A moment hierarchy for spins 5/2 on a sawtooth ring of 5 triangles

All 10 sites have spin s = 5/2. H = Σ J Sᵢ·Sⱼ over 15 bonds:
J = 1 on 1–2, 1–3, 1–9, 1–10, 2–3, 3–4, 3–5, 4–5, 5–6, 5–7, 6–7, 7–8, 7–9, 8–9, 9–10
It has 6.0×10⁷ states and 10 site symmetries. Enclose its ground-state energy E₀.

Bounds are rounded outwards (lower ones down, upper ones up). Gaps and percentages come from the printed bounds.

Luttinger–Tisza. As a matrix, J + diag(μ) ⪰ 0 for μ = 2 on {1,3,5,7,9} and 1 on {2,4,6,8,10}. Then H + ½Σ μSᵢ² is a sum of squares, and E₀ ≥ −½Σ μ s(s+1) = −½(5×2×8.75 + 5×1×8.75) ≥ −65.625. With s² instead, unentangled states have ⟨H⟩ ≥ −46.875.

Or split H into solvable pieces and their symmetry images, and add up the minima. S(A) sums the spins on the sites A:
  0.5 S(1,2,3)² ≥ 0.5×(1/2)×(3/2) = 0.375; likewise S(1,9,10)², S(3,4,5)², S(5,6,7)² and S(7,8,9)²
Subtract the squares' s(s+1) terms, 7.5×8.75 = 65.625. So E₀ ≥ 5×0.375 − 65.625 = −63.75. Luttinger–Tisza's optimum would make 0.5 S(1,2,3)² ≈ 0.00, below its minimum.

From above, couple spins of sizes a and b to c (a ⊗ b → c), step by step. In a coupled state Sᵢ acts as gᵢS(A) (projection theorem), with g = 1 at first. Joining A to B adds the energy K times the product S(A)·S(B), where K = Σ J gᵢgⱼ over the bonds between them:
  Align S(1,4) to 5: g = 1/2.
  Align S(2,5,9) to 15/2: g = 1/3.
  Align S(3,10) to 5: g = 1/2.
  Align S(6,8) to 5: g = 1/2.
  S(1,4) with S(3,10), 5 ⊗ 5 → 5: product (30 − 30 − 30)/2 = −15, K = 3×1×(1/2)×(1/2) = 0.75, energy −11.25; g scales by 1/2 and 1/2.
  S(1,3,4,10) with S(2,5,9), 5 ⊗ 15/2 → 5/2: product (8.75 − 30 − 63.75)/2 = −42.5, K = 6×1×(1/4)×(1/3) = 0.5, energy −21.25; g scales by (30 − 42.5)/8.75 = −10/7 and 17/7.
  S(1…5,9,10) with S₇, 5/2 ⊗ 5/2 → 3: product (12 − 8.75 − 8.75)/2 = −2.75, K = 2×1×(17/21) = 34/21, energy −187/42; g scales by 1/2 and 1/2.
  S(1…5,7,9,10) with S(6,8), 3 ⊗ 5 → 2: product (6 − 12 − 30)/2 = −18, K = 2×1×(17/42)×(1/2) + 2×1×(1/2)×(1/2) = 19/21, energy −114/7.
So E₀ ≤ −11.25 − 21.25 − 187/42 − 114/7 = −1118/21, with S = 2.

Matrix-product states of spin 2 keeping 10, 30, 100 and 300 multiplets (7 s) certify E₀ ≤ −55.476, −56.343, −56.509 and −56.545. From below, minimize ⟨H⟩ over moments that obey ⟨O†O⟩ ≥ 0 for O in a growing span of operators, and two commutator conditions that any ground state meets. Quadratics are Sᵢ·Sⱼ, Sᵢ×Sⱼ and the symmetric traceless tensors SᵢᵃSⱼᵇ (also with i = j). Gaps are relative to the best trial energy, −56.545:
  the identity and the 10 spins, which is Luttinger–Tisza with the best μ (7 moments, <0.1 s): E₀ ≥ −65.625, gap 16%
  + quadratics on the 15 bonds (57 moments, <0.1 s): E₀ ≥ −59.438, gap 5.1%
  + quadratics on 35 pairs within distance 2 (123 moments, 0.1 s): E₀ ≥ −59.151, gap 4.6%
  + quadratics on all 45 pairs (128 moments, 0.1 s): E₀ ≥ −59.046, gap 4.4%
  + ⟨[H, Sᵢ·Sⱼ×Sₖ]⟩ = 0 (128 moments, <0.1 s): E₀ ≥ −58.995, gap 4.3%
  + ⟨[O†, [H, O]]⟩ ≥ 0 (128 moments, 0.4 s): E₀ ≥ −58.602, gap 3.6%
  + Sᵢ(Sⱼ·Sₖ) and Sᵢ·Sⱼ×Sₖ on connected sites (542 moments, 0.7 s): E₀ ≥ −57.550, gap 1.8%
So −5.7550 ≤ E₀/10 ≤ −5.6545. Entanglement gains at least −46.875 + 56.545 = 9.67, and the enclosure's width, 1.005, is 10% of that.

The quadratics gain 6.579 in reaching −59.046. That bound falls to −60.141 (17% of the gain lost) without Sᵢ·Sⱼ, falls to −65.599 (over 99% of the gain lost) without Sᵢ×Sⱼ and falls to −59.070 (under 1% of the gain lost) without the tensors.

Uncertified mean ⟨Sᵢ·Sⱼ⟩ in the last relaxation (trial state in brackets):
  distance 1: −4.44 (−4.23) on 10 pairs like 1–2, −2.62 (−2.86) on 5 pairs like 1–3
  distance 2: 1.99 (2.15) on 10 pairs like 1–4, 0.12 (0.23) on 5 pairs like 1–5, 1.33 (0.90) on 5 pairs like 2–4
  distance 3: −0.15 (−0.37) on 5 pairs like 1–6, −1.89 (−1.90) on 5 pairs like 2–6
The pieces' gap of 13% arises as the trial state's unrounded correlations give 0.5 S(1,2,3)² ≈ 1.8 against 0.375.

With ⟨H⟩ at most the trial energy, quadratics and commutators certify that in any ground state ⟨Sᵢ·Sⱼ⟩, averaged over the 5 pairs like 1–3, is in [−4.66, −0.08], out of [−8.75, 6.25]. Likewise S(S+1) ≤ 50.7, so the total spin is at most 6.